Free energy of the spin-½ XYZ model on the kagome lattice at T = 12

The infinite kagome lattice has sites A, B and C in each cell (x,y). The bonds are A–B, A–B(−1,0), A–C, A–C(0,−1), B–C, B–C(1,−1) and their translates, where a bare letter means cell 0. Each site has Pauli matrices X, Y, Z, and H is the sum of −XᵢXⱼ + 2 YᵢYⱼ − 3 ZᵢZⱼ over bonds. Bound f = −T ln tr e^(−H/T) per site.

Bounds are rounded outwards (lower ones down, upper ones up). Gaps and their scale Δ come from the printed numbers, and Δ is rounded up.

Cover the lattice with copies of a tile of N sites. The product of their Gibbs states gives Nf ≤ −T ln tr e^(−H_tile/T) + ⟨cut bonds⟩ (Gibbs–Bogoliubov). For a lower bound, put bonds related by H's symmetries in one class, and divide each coupling in the tile by the share of its class that the tiles keep. H is then the mean of that tiling's symmetric images, and as f is concave in H, Nf is at least the scaled tile's free energy.

The tile 1 = A, 2 = B, 3 = C has these levels.
even number of ↓: on ↑↑↑, ↑↓↓, ↓↑↓, ↓↓↑, [−9, −3, −3, −3; −3, 3, 1, 1; −3, 1, 3, 1; −3, 1, 1, 3] gives −2 − 2√19, 2 (×2), −2 + 2√19
odd number of ↓: on ↑↑↓, ↑↓↑, ↓↑↑, ↓↓↓, [3, 1, 1, −3; 1, 3, 1, −3; 1, 1, 3, −3; −3, −3, −3, −9] gives −2 − 2√19, 2 (×2), −2 + 2√19
The trace is 2e^(0.89315) + 4e^(−1/6) + 2e^(−0.5598) ≈ 9.4142, and the cut bonds average zero, so f ≤ −8.9688. Scaling 1–2, 1–3, 2–3 by 2 makes the trace 2e^(1.78630) + 4e^(−1/3) + 2e^(−1.1196) ≈ 15.4536, so f ≥ −10.9514.

These are the bounds from the most compact tiles found, with times that leave out that search.
N | bonds kept | f ≥ | f ≤ | time
3 | 3 of 6 | −10.9514 | −8.9688 | <0.01 s
6 | 7 of 12 | −10.5168 | −9.0644 | 0.01 s
9 | 12 of 18 | −10.2399 | −9.1712 | 0.1 s

Now order the sites by y, then x, then letter. Give each a shield, a few earlier sites, and let h be its bonds to earlier sites. By strong subadditivity, f is at least the mean over sites of ⟨h⟩ − T[S(site and shield) − S(shield)]. Each term alone is at least −T ln λmax(R), where R is e^(−h/T) traced over the site.
A has the earlier neighbours B(−1,0), C(0,−1), and R has eigenvalues 2.000, 2.162, 2.306, 2.392. Its shield then grows by C(1,−1), C(−1,0), C(2,−1).
B has the earlier neighbours A, C(1,−1), and R has eigenvalues 2.000, 2.162, 2.306, 2.392. Its shield then grows by C(2,−1), C(−1,0), C(3,−1).
C has the earlier neighbours B, A, and R has eigenvalues 2.000, 2.162, 2.306, 2.392. Its shield then grows by C(−1,0), C(2,−1), C(−2,0).
So −4 ln(2.392 × 2.392 × 2.392) gives f ≥ −10.47. The Markov entropy decomposition instead minimizes that mean over density matrices that agree wherever their images under H's symmetries overlap, with shields grown to k sites. Its gap to the best tiling's f ≤ −9.1712 is given relative to Δ = 1.30, the most that the best lower bound lets f lie below −T ln 2.
k | unknown averages | f ≥ | gap/Δ | time
2 | 6 | −9.8094 | 49% | 0.1 s
3 | 57 | −9.6264 | 35% | 0.1 s
4 | 255 | −9.6174 | 34% | 0.5 s
5 | 1257 | −9.6145 | 34% | 8 s

These are some uncertified averages in the density matrices that attain those bounds, with a dash where none of them holds the sites.
average | k = 2 | k = 3 | k = 5
⟨XX⟩ on A, B | 0.119 | 0.120 | 0.121
⟨YY⟩ on A, B | −0.145 | −0.146 | −0.147
⟨ZZ⟩ on A, B | 0.380 | 0.317 | 0.307
⟨ZZ⟩ on A, C(1,−1) | 0.800 | 0.137 | 0.102
⟨ZZ⟩ on B(−1,0), C(1,−1) | – | 0.171 | 0.042
⟨ZZ⟩ on C(0,−1), C(1,−1) | – | 0.096 | 0.057
⟨ZZ⟩ on A, C(2,−1) | – | 0.476 | 0.024

For comparison, the high-temperature series −T ln 2 − 14T⁻¹ − (76/3)T⁻² + (319/3)T⁻³ is no bound. It is set beside the bounds on f here.
T | k = 4 ≥ | tiles ≤ | series
48 | −33.574 | −33.472 | −33.573
24 | −17.259 | −17.049 | −17.255
12 | −9.618 | −9.171 | −9.599
6 | −6.874 | −5.829 | −6.704
3 | −6.608 | −4.822 | −5.623